Two-sided bounds for a Dirac particle in the soft-core Coulomb potential

In the continuum in three dimensions (ħ = c = 1, unit mass), the radial Dirac equations are G′ + κG/r = (1 + E − V)F and F′ − κF/r = (1 − E + V)G, with V = −1.2/√(r² + 4). Bound the lowest level above −1 for κ = −1 (1s1/2), κ = −2 (2p3/2) and κ = 1 (2p1/2). Errors are relative to the binding energy 1 − E.

Bounds are rounded outwards (lower ones down, upper ones up). Errors come from the printed numbers.

Eliminating F shows that Q = ∫[(G′ + κG/r)²/(1 + E − V) + (1 − E + V)G²] dr vanishes on an eigenfunction. Its denominator is positive for E > −1, as V ≤ 0. Completing the square with any guess y(r) for −F/G gives Q ≥ ∫(1 + y²)(L − E)G² dr, where L = V + (1 − y² + y′ − 2κy/r)/(1 + y²). So E ≥ inf L. Since Q falls as E rises, any G with Q < 0 at a trial energy under 1 puts a level below it (Talman's minimax). Averages are taken in G². From a simple start, and with coefficients from convex optimization, each step adds the term that does best and can be rounded and proved in interval arithmetic, with near ties going to the shorter formula. A few of the others, picked by rank, are compared with it, using unrounded and uncertified optima. The tables give L at a few radii, the lower bound's error, and the time to round and prove it. Errors are measured from the middle of a validated node count's interval.

Take κ = −1 (1s1/2).
1. With y = 0.2, L = V + (0.96 + 0.4/r)/1.04 ≥ 0.69, tightest at r ≈ 1.9.
2. Adding e^(−0.5r) removes 91% of the error. That gain would be 99% as large with r/(25 + r²) and 52% with r/(5 + r). With y = 0.304 − 0.304e^(−0.5r), y′ + 2y/r = 0.608/r + 0.152(r − 4)e^(−0.5r)/r and L ≥ 0.7425, tightest at r ≈ 2.7.
3. Adding e^(−2r) removes 83% of the error. That gain would be 99% as large with r/(0.5 + r) and 72% with r/√(100 + r²). With y = 0.308 − 0.3362e^(−0.5r) + 0.029e^(−2r), y′ + 2y/r = 0.616/r + 0.1681(r − 4)e^(−0.5r)/r + 0.058(1/r − 1)e^(−2r) and L ≥ 0.74671, tightest at r ≈ 1.2 and 3.7.
4. Adding r/(25 + r²) removes 78% of the error. That gain would be 72% as large with r e^(−0.2r) and 8.6% with r/√(25 + r²). With y = 0.374 − 0.413e^(−0.5r) + 0.042e^(−2r) − 0.5415r/(25 + r²), y′ + 2y/r = 0.748/r + 0.2065(r − 4)e^(−0.5r)/r + 0.084(1/r − 1)e^(−2r) − 0.5415(75 + r²)/(25 + r²)² and L ≥ 0.74738, tightest at r ≈ 0.40, 1.8 and 4.8.
A node count gives 0.7475667 < E < 0.7475668.
step | L(0.6) | L(1.5) | L(2.8) | L(4.6) | L(8) | error | time
1 | 0.989 | 0.699 | 0.712 | 0.767 | 0.826 | 23% | 20 ms
2 | 0.7859 | 0.7483 | 0.7426 | 0.7464 | 0.7620 | 2.0% | 0.1 s
3 | 0.74730 | 0.74683 | 0.74706 | 0.74740 | 0.7595 | 0.34% | 0.2 s
4 | 0.74780 | 0.74745 | 0.74758 | 0.74739 | 0.74907 | 0.074% | 0.4 s
G = r e^(−0.46r) has ⟨V⟩ ≈ −0.347617 and ⟨0.46²/(1.7535 − V)⟩ ≈ 0.101020, whose sum is below −0.2465, so E ≤ 0.7535 (2.4%). G = r e^(−0.59√(r² + 4)) has ⟨V⟩ ≈ −0.35629774 and ⟨(0.59r/√(4 + r²))²/(1.747654 − V)⟩ ≈ 0.10395097, whose sum is below −0.252346, so E ≤ 0.747654 (0.035%). The Schrödinger equation gives about 0.75024, rest mass included, which these bounds exclude even without the node count.

Take κ = −2 (2p3/2). As V ≥ −1.2/r, E ≥ √(1 − (1.2/2)²) ≥ 0.800 (47%).
1. With y = 0.23, L = V + (0.9471 + 0.92/r)/1.0529 ≥ 0.849, tightest at r ≈ 4.1.
2. Adding e^(−0.5r) removes 89% of the error. That gain would be 92% as large with r/√(25 + r²). With y = 0.234 − 0.234e^(−0.5r), y′ + 4y/r = 0.936/r + 0.117(r − 8)e^(−0.5r)/r and L ≥ 0.8623, tightest at r ≈ 4.9.
3. Adding r/(25 + r²) removes 74% of the error. That gain would be 96% as large with e^(−0.1r). With y = 0.2706 − 0.2706e^(−0.5r) − 0.309r/(25 + r²), y′ + 4y/r = 1.0824/r + 0.1353(r − 8)e^(−0.5r)/r − 0.309(125 + 3r²)/(25 + r²)² and L ≥ 0.8635, tightest at r ≈ 3.2, 6.2 and ∞.
A node count gives 0.8639287 < E < 0.8639288.
step | L(2) | L(3.2) | L(5.2) | L(7.8) | L(10) | error | time
1 | 0.912 | 0.855 | 0.852 | 0.863 | 0.869 | 11% | 10 ms
2 | 0.8645 | 0.8630 | 0.8624 | 0.8651 | 0.8688 | 1.2% | 90 ms
3 | 0.86593 | 0.86350 | 0.86356 | 0.86368 | 0.86429 | 0.32% | 0.2 s
G = r² e^(−0.44r) has ⟨V⟩ ≈ −0.2278487 and ⟨0.44²/(1.86483 − V)⟩ ≈ 0.0926717, whose sum is below −0.13517, so E ≤ 0.86483 (0.66%). G = r^2.37 e^(−0.525r) has ⟨V⟩ ≈ −0.23133572 and ⟨(0.37/r − 0.525)²/(1.863943 − V)⟩ ≈ 0.09527812, whose sum is below −0.136057, so E ≤ 0.863943 (0.010%).

Take κ = 1 (2p1/2).
1. With y = −1.23/r + 0.2, y′ − 2y/r = 3.69/r² − 0.4/r and L ≥ 0.837, tightest at r ≈ 0 and 4.1.
2. Adding r/(0.5 + r) removes 96% of the error. That gain would be 98% as large with r/√(25 + r²). With y = −0.6/r − 2.05 + 2.3262r/(0.5 + r), y′ − 2y/r = 1.8/r² + 4.1/r − 4.6524(1 + 4r)/(1 + 2r)² and L ≥ 0.85534, tightest at r ≈ 1.7 and 5.6.
3. Adding r/(0.25 + r²) removes 83% of the error. That gain would be 80% as large with r/√(25 + r²). With y = −0.875/r − 2.49 + 2.7685r/(0.5 + r) + 0.4621r/(0.25 + r²), y′ − 2y/r = 2.625/r² + 4.98/r − 5.537(1 + 4r)/(1 + 2r)² − 1.8484(1 + 12r²)/(1 + 4r²)² and L ≥ 0.85598, tightest at r ≈ 4.9.
A node count gives 0.85611074 < E < 0.85611075.
step | L(1) | L(2.9) | L(4.8) | L(7.3) | L(10) | error | time
1 | 1.030 | 0.850 | 0.840 | 0.854 | 0.867 | 13% | 90 ms
2 | 0.8704 | 0.85599 | 0.85540 | 0.85548 | 0.85586 | 0.54% | 0.2 s
3 | 0.86146 | 0.85608 | 0.85598 | 0.85605 | 0.85613 | 0.091% | 0.4 s
G = r² e^(−0.47r) has ⟨V⟩ ≈ −0.2397992 and ⟨(3/r − 0.47)²/(1.85698 − V)⟩ ≈ 0.0967742, whose sum is below −0.14302, so E ≤ 0.85698 (0.60%). G = r² e^(−0.519√(r² + 4)) has ⟨V⟩ ≈ −0.2411894979 and ⟨(3/r − 0.519r/√(4 + r²))²/(1.856111 − V)⟩ ≈ 0.0973003879, whose sum is below −0.143889, so E ≤ 0.856111 (0.00018%).

Without the node counts, the best bounds above put E(−2) − E(−1) between 0.11584 and 0.11657, and E(1) − E(−2) between −0.00797 and −0.00738, which fixes the sign of this spin–orbit splitting.